A Delsarte–Yudin test of the axes through a regular simplex with 13 vertices as a ground state of exp(−2r²) on ℝP¹¹

N = 13 undirected axes in ℝ¹² act as classical particles. Two at an angle θ have the distance r = sin θ. The energy E sums exp(−2r²) over all 78 pairs, and E₀ is its minimum. The candidate is the axes through the vectors in ℝ¹³ with 1 entry 12 and 12 entries −1, normalized, in the hyperplane of zero sum.

Bounds are rounded outwards (lower ones down, upper ones up).

Each has squared length 156. Moving j of the positive entries, in C(1, j) C(12, j) ways, lowers the dot product by 169j, so the inner product of the unit vectors is 1 − (13/12)j. For axes these inner products are squared.

With t = cos²θ, a pair has f(t) = exp(2t − 2). The zonal polynomials of ℝP¹¹ are P₁ = (12t − 1)/11, P₂ = (224t² − 84t + 3)/143, P₃ = (384t³ − 288t² + 48t − 1)/143, … Decimals are calculated from unrounded values, and then rounded.
t | partners n | f | P₁ | P₂ | P₃
1/144 | 12 | 0.13722805 | −1/12 | 11/648 | −37/7776
So E/N = ½ Σ n f = 0.8233683. The candidate's structure factors S_k = 1 + Σ n P_k are S₁ = 0, S₂ = 65/54, S₃ = 611/648, so it's a 1-design. Any configuration's S_k are sums of squares, and for h = Σ c_k P_k,
2E/N = 13c₀ − h(1) + Σ n (f − h) + Σ_(k≥1) c_k S_k.
A bound needs h ≤ f and c₁, c₂, … ≥ 0.

Equality needs h to touch f at the candidate's value of t, tangentially. That takes degree 1, which the design's strength covers. At t = 1/144, f = 0.13722805 and f′ = 0.27445611, so the tangent is h = 0.15819345 + 0.25158477 P₁. The slack f − h = (t − 1/144)² f⁽²⁾(ξ)/2 is nonnegative, like every derivative of f.

Hence E₀/N ≥ (13c₀ − h(1))/2 ≈ (13 × 0.15819345 − 0.40977822)/2. Both slack sums vanish exactly on the candidate, so it is a ground state, and 0.823368 ≤ E₀/N ≤ 0.823369. Newton's products have no negative coefficient on P₁, P₂, …, so the proof works for every f with nonnegative derivatives: the candidate is universally optimal in Cohn and Kumar's sense.